Dicke model of 50 + 5 + 1 qubits

Qubits with Pauli matrices X, Y, Z form groups of N = 50, 5 and 1, and Σₛ sums over group s. They couple to an untruncated mode through q = a + a† and yₛ = ΣₛXᵢ/√Nₛ. In units of a's quantum,
H = a†a + 0.25Σ₁Zᵢ + 0.5Σ₂Zᵢ + 2Σ₃Zᵢ + 0.4qy₁ + 0.5qy₂ + 0.6qy₃.
Enclose the ground energy E over all spin sectors, and ⟨q²⟩.

Bounds are rounded outwards (lower ones down, upper ones up), and product states' energies are rounded up. Gaps come from the printed numbers.

With |A|² = A†A, a†a = |a − a†|²/4 + q²/4 − 1/2, so the commuting coordinates x = (q, y₁, y₂, y₃) have the potential xᵀKx/4, with K = [1, 0.8, 1, 1.2; 0.8, 0, 0, 0; 1, 0, 0, 0; 1.2, 0, 0, 0]. The qubits' splittings are Δ = 0.5, 1, 4. If each group were an oscillator (Holstein–Primakoff), the squared frequencies would be the eigenvalues of diag(1, 0.5, 1, 4)(K + diag(0, 0.5, 1, 4)), so z⁴ − 18.25z³ + 30.42z² + 4.64z − 6.56 = 0 and z ≈ −0.472, 0.447, 1.90, 16.4. A negative root means that ⟨X⟩ = 0 is unstable at large N, so there is no estimate. A product state with ⟨X⟩ = 0.882, 0.965, 0.927, and each mode in its best Gaussian state, gives E ≤ −24.3514. Ritz's method on 1092 permutation-symmetric states about it gives E ≤ −24.3784, a gain of C ≈ 0.0270.

From below, subtract |A|²/4 for one operator A on each mode and each qubit, as if the ground state were a Gaussian in x.
For a: A = (a − a†) + 0.94q + 0.836y₁ + 0.968y₂ + 0.493y₃. Its commutator leaves (0.94 − 1)/2 = −0.03.
For a qubit of group 1: A = −icY + 1.03(X − y₁/√50) + (0.198q + 0.469y₁ − 0.559y₂ − 0.061y₃)/√50. Its own X has the weight 1.03 + (0.469 − 1.03)/50 = 1.01878, so c = 0.5/1.01878 ≈ 0.4907831 makes the commutator supply 0.25Z. In the sum over the group, Σ(X − y/√N)² = N − y² and its cross terms cancel, so the group costs 50(c² + 1.03²)/4 ≤ 16.2722.
For a qubit of group 2: A = −icY + 1.957(X − y₂/√5) + (0.144q − 0.352y₁ + 1.598y₂ − 0.043y₃)/√5. Its own X has the weight 1.957 + (1.598 − 1.957)/5 = 1.8852, so c = 1/1.8852 ≈ 0.53045, and the cost is 5(c² + 1.957²)/4 ≤ 5.1391.
For the single qubit: A = −icY + 0.233q − 0.123y₁ − 0.137y₂ + 3.235y₃, with c = 4/3.235. Adding 3.274²(y₃² − 1)/4 = 0 makes its cost (c² + 3.274²)/4 ≤ 3.062.
Let W's rows be the linear forms in x that end each A. What is left of K is
K + diag(0, 1.03², 1.957², 3.274²) − WᵀW = [0.002171, 0.000645, 0.002571, 0.001095; 0.000645, 0.00301, −0.001432, −0.00077; 0.002571, −0.001432, 0.007971, 0.000586; 0.001095, −0.00077, 0.000586, 0.005232].
That is positive semidefinite, with the nonzero pivots 0.0022, 0.0028, 0.0032, 0.0035, so E ≥ −0.03 − 16.2722 − 5.1391 − 3.062 = −24.5033.

With more digits, and with parts of W left out:
restriction | lower bound | gap/C | time
no x in the mode's A (adiabatic) | −24.852 | 18 | 10 ms
W diagonal | −26.760 | 88 | 10 ms
no q in the qubits' A | −24.534 | 5.8 | 10 ms
no y in the mode's A | −24.848 | 17 | 10 ms
no restriction | −24.4806 | 3.8 | 10 ms

Re-optimized squares give H + 0.01q² ≥ −23.8249 and H − 0.01q² ≥ −25.2025. Subtracting E ≤ −24.3784 and dividing shows 55.35 ≤ ⟨q²⟩ ≤ 82.41 in the ground state, where a's vacuum has 1.

With one thing changed, and C taken afresh in each row:
change | product state's ⟨X⟩ | its energy | oscillator estimate | E | gap/C
mode–qubit couplings × 0.25 | 0, 0, 0 | −17.000000 | −17.019969 | [−17.019937, −17.019919] | 9.0e-4
× 0.5 | 0, 0, 0 | −17.00000 | −17.09923 | [−17.09793, −17.09717] | 0.0078
× 0.75 | 0.626, 0.846, 0.729 | −18.044 | unstable | [−18.240, −18.121] | 1.5
× 1.5 | 0.977, 0.994, 0.987 | −48.1550 | unstable | [−48.2216, −48.1618] | 8.8
× 2 | 0.993, 0.998, 0.996 | −83.6080 | unstable | [−83.6487, −83.6110] | 13
each N × 4 | 0.882, 0.965, 0.927 | −97.405 | unstable | [−97.534, −97.432] | 3.8
each N × 20 | 0.882, 0.965, 0.927 | −487.028 | unstable | [−487.156, −487.055] | 3.7